(s + p)⊗t₁ᵤ pseudo-Jahn–Teller model with anharmonicity: lowest level of a sector

A level |s⟩ (σz = −1) and three degenerate levels |i⟩ (σz = +1) are mixed by three degenerate vibrations aᵢ. Their number of quanta, N = Σaᵢ†aᵢ, has no cut-off, and in units of one quantum
H = N + 2.5σz + 0.2N(N − 1) + 0.8Σᵢ(|s⟩⟨i| + |i⟩⟨s|)(aᵢ + aᵢ†).
Enclose the lowest energy E among the states that H connects to |s⟩ with no quanta.

Bounds are rounded outwards (lower ones down, upper ones up). Gaps, misses and percentage errors come from the printed numbers.

Rotations and reflections leave one state for each N: (Σaᵢ†²)ʲ on the starting state for N = 2j, and Σaᵢ†|i⟩⟨s| on that for N = 2j+1. Raising an |s⟩ state gives Σaᵢaᵢ† = N + 3 as the squared norm, and lowering it gives N. In this chain d(n) = ⟨n|H|n⟩ and β(n) = ⟨n−1|H|n⟩², counting sites from 0.
d(2j) = 2j − 2.5 + 0.2(2j)(2j−1) = 0.8j² + 1.6j − 2.5, β(2j) = 0.64(2j).
d(2j+1) = (2j+1) + 2.5 + 0.2(2j+1)(2j) = 0.8j² + 2.4j + 3.5, β(2j+1) = 0.64(2j+3).
Thus d = −2.5, 3.5, −0.1, 6.7, 3.9, 11.5, 9.5, 17.9, … and β = 0, 1.92, 1.28, 3.2, 2.56, 4.48, 3.84, 5.76, ….

For any weight q > 0, a link can lower the energy by at most qψ(n)² + (β/q)ψ(n−1)², by a completed square. So H ≥ diag R, with R(n) = d(n) − q(n) − β(n+1)/q(n+1) and q(0) = 0. The weights q(2j) = 2j and q(2j+1) = 1.6(2j+3) give
R(2j) = 0.8j² + 1.6j − 2.5 − 2j − 0.4 = 0.8j² − 0.4j − 2.9,
R(2j+1) = 0.8j² + 2.4j + 3.5 − 1.6(2j+3) − 0.64 = 0.8j² − 0.8j − 1.94.
So R = −2.9, −1.94, −2.5, −1.94, −0.5, … and E ≥ R(0) = −2.9.

Now keep sites 0 to 3 exact. For the tail, q(2j) = 2j and q(2j+1) = 2j+3 give
R(2j) = 0.8j² + 1.6j − 2.5 − 2j − 0.64 = 0.8j² − 0.4j − 3.14,
R(2j+1) = 0.8j² + 2.4j + 3.5 − (2j+3) − 0.64 = 0.8j² + 0.4j − 0.14.
Beyond site 3, R(n) ≥ R(4) = −0.74 ≥ x = −2.833, so there the pivots of H − x, eliminated inwards by p(n) = d(n) − x − β(n+1)/p(n+1), are at least q(n). From q(4) = 4, rounding down:
p(3): 9.533 − 2.56/4 → 8.893
p(2): 2.733 − 3.2/8.893 → 2.373
p(1): 6.333 − 1.28/2.373 → 5.793
p(0): 0.333 − 1.92/5.793 → 0.001
All are positive, so E ≥ −2.833. The state ψ = (50, −12, 6, −1) has Σψ² = 2681 and Σdψ² = −6250 + 504 − 3.6 + 6.7 = −5742.9, and the links subtract 2(600√1.92 + 72√1.28 + 6√3.2) ≥ 1847.1, so ⟨H⟩ ≤ (−5742.9 − 1847.1)/2681 ≤ −2.831.

The coupling lowers the level by S = d(0) − E ≈ 0.331. Each row is a separate certificate, whose pivots keep more digits than the worked ones.
last site kept | lower (pivots) | upper (chain cut there) | gap/S | time
1 | −2.838 | −2.804 | 0.10 | 3 ms
2 | −2.8354 | −2.8277 | 0.023 | 3 ms
3 | −2.83151 | −2.83121 | 9.1e-4 | 3 ms
4 | −2.831399 | −2.831380 | 5.7e-5 | 3 ms
5 | −2.83138925 | −2.83138882 | 1.3e-6 | 3 ms
6 | −2.831389037 | −2.831389025 | 3.6e-8 | 3 ms

The bound −2.9 misses by 21% of S, of which 83% is ⟨R⟩ − R(0) and 17% the dropped squares. Uncertified, ⟨N⟩ ≈ 0.0791 and ⟨σz⟩ ≈ −0.892.

Second-order perturbation theory about site 0 gives −2.5 − 1.92/6 ≈ −2.8200000, which is too high by 3.4% of S. Fourth order adds (1.92/6²)(1.92/6 − 1.28/2.4) ≈ −0.0113778, and the sum, −2.8313778, is too high by 0.0034% of S.

With the couplings scaled by λ, new round weights, and the miss and S taken from each row's upper bound:
λ | bound from the least R | E | its miss/S
0.25 | −2.52500 | [−2.52005, −2.52004] | 25%
0.5 | −2.6000 | [−2.5808, −2.5807] | 24%
1.5 | −3.400 | [−3.276, −3.275] | 16%
2 | −4.100 | [−3.940, −3.939] | 11%
3 | −6.100 | [−5.885, −5.884] | 6.4%